Barta bounds for the 3dπ level of NH⁷⁺ at R = 2

An electron in ℝ³ has H = −½Δ − 7/r_A − 1/r_B in atomic units, with A and B fixed 2 apart. With ξ = (r_A+r_B)/2 and η = (r_B−r_A)/2, 3dπ is ρe^(iφ)f(ξ)g(η), in cylindrical ρ and φ, where f has no node and g has one node. We enclose its energy E without any integral.

Bounds are rounded outwards (lower ones down, upper ones up). Gaps come from the printed bounds.

For E = −(1/2)p², 2r_Ar_B(H−E) acts on fg as the sum of
X = −(ξ²−1)∂² − 4ξ∂ + p²(ξ²−1) − 16ξ and Y = −(1−η²)∂² + 4η∂ + p²(1−η²) − 12η.
X's lowest eigenvalue α and Y's second β grow with p and cancel at 3dπ, so α + β ≥ 0 at some p proves E ≥ −(1/2)p². Barta's inequality, applied between the nodes, keeps them within the ranges of Xf/f and Yg/g for trial functions with the right numbers of nodes. These ratios have poles unless Xf and Yg vanish at the nodes.

From below, take p = 2.5745, t = (ξ−1)/(ξ+1) in [0,1), and f = (ξ+1)^(1.1074) e^(−2.5745ξ)h(t). Then Xf/f has the term (5.149×3.1074 − 16)ξ ≥ 0.0000026, and the rest is −7.9168 − 2.3337t − [t(1−t)²h″ + (2 − 10.0832t − 2.2148t²)h′]/h. Put h = exp(∫v dt) with v = 0.2147. That makes the rest
−8.3462 − 0.2150t + 0.5677t² − 0.0461t³,
whose turning and end values are −8.3462 at t = 0, −8.3669 at 0.19 and −8.0396 at 1. Adding the ξ term's 0.0000026, α ≥ −8.367.
Put g = (η−0.6471)exp(∫v dη) with v = ℓ + (η−0.6471)(0.2611 − 0.1714η), where ℓ ≈ 2.2265 has the least degree that makes Yg vanish at 0.6471. Then Yg/g = 6.6281 − 12η − 6.6281η² − (1−η²)(4.6056 + 1.1881η − 0.5669η² − 0.1275η³ + 0.0294η⁴) + 4η(2.0576 + 0.3720η − 0.1714η²) − (−6.3594 − 4.7959η − 0.5222η² + 0.3428η³), the last bracket coming from differentiating the factor (η−0.6471). That is
8.3818 − 0.1619η + 0.5548η² + 0.2872η³ − 0.5963η⁴ − 0.1275η⁵ + 0.0294η⁶,
whose turning and end values are 8.3718 at η = −1, 8.5531 at −0.65, 8.3705 at 0.14, 8.4799 at 0.75 and 8.3674 at 1. So β ≥ 8.367, α + β ≥ 0, and E ≥ −(1/2)(2.5745)² ≥ −3.315. Here and below, coefficients are shown rounded, but each step and value uses the exact ones.

From above, take p = 2.56, and f = (ξ+1)^(1.125) e^(−2.56ξ)h(t). Then Xf/f has the term (5.12×3.125 − 16)ξ = 0, and the rest is −8.01 − 2.3906t − [t(1−t)²h″ + (2 − 9.99t − 2.25t²)h′]/h. Put h = exp(∫v dt) with v = 0.195. That makes the rest
−8.4 − 0.4806t + 0.5148t² − 0.0380t³,
whose turning and end values are −8.4000 at t = 0, −8.5164 at 0.49 and −8.4038 at 1. So α ≤ −8.400.
Put g = (η−0.646)exp(∫v dη) with v = ℓ + (η−0.646)(0.222 − 0.097η), where ℓ ≈ 2.2173 has the least degree that makes Yg vanish at 0.646. Then Yg/g = 6.5536 − 12η − 6.5536η² − (1−η²)(4.5858 + 0.9867η − 0.3213η² − 0.0552η³ + 0.0094η⁴) + 4η(2.0739 + 0.2847η − 0.097η²) − (−6.4208 − 4.6287η − 0.444η² + 0.194η³)
= 8.3886 − 0.0624η − 0.0639η² + 0.4600η³ − 0.3307η⁴ − 0.0552η⁵ + 0.0094η⁶,
whose turning and end values are 7.6611 at η = −1, 8.3949 at −0.16, 8.3734 at 0.35, 8.3840 at 0.73 and 8.3457 at 1. So β ≤ 8.395, α + β ≤ −0.005, and E ≤ −(1/2)(2.56)² ≤ −3.276.

At p = 2.5745, α's floor −8.367 becomes −10.26 without the coefficient 0.2147. At p = 2.5745, β's floor 8.367 becomes 5.49 with the node 0.6471 at 0.5971, 6.44 with the node 0.6471 at 0.6971, 6.65 without the coefficient 0.2611 and 7.24 without the coefficient −0.1714. Without (ξ+1)^(1.1074), Xf/f would fall like −5.702ξ and give no bound.

Tuning p, the nodes and the polynomials in the two exponents, of the listed degrees in t and η, gives these bounds on E. It starts from a fit to the finite-difference results below. The slack is how far the floors lie under α and β at the true p.
degrees | lower | upper | gap/(−E) | slack under α, β | time
0, 1 | −4.50 | −3.10 | 42% | 2, 2 | 30 ms
0, 2 | −3.78 | −3.16 | 19% | 2, 0.4 | 40 ms
1, 3 | −3.314 | −3.279 | 1.1% | 0.006, 0.05 | 60 ms
1, 4 | −3.303 | −3.283 | 0.61% | 0.006, 0.006 | 60 ms
2, 5 | −3.29994 | −3.29956 | 0.012% | 0.0008, 0.0004 | 60 ms
3, 7 | −3.299682 | −3.299645 | 0.0011% | 5×10⁻⁶, 4×10⁻⁵ | 90 ms
4, 9 | −3.29967160 | −3.29967110 | 1.5×10⁻⁵% | <10⁻⁶, <10⁻⁶ | 0.1 s

Finite differences, uncertified, give E ≈ −3.29967 and α = −β ≈ −8.403, with g vanishing at η ≈ 0.646.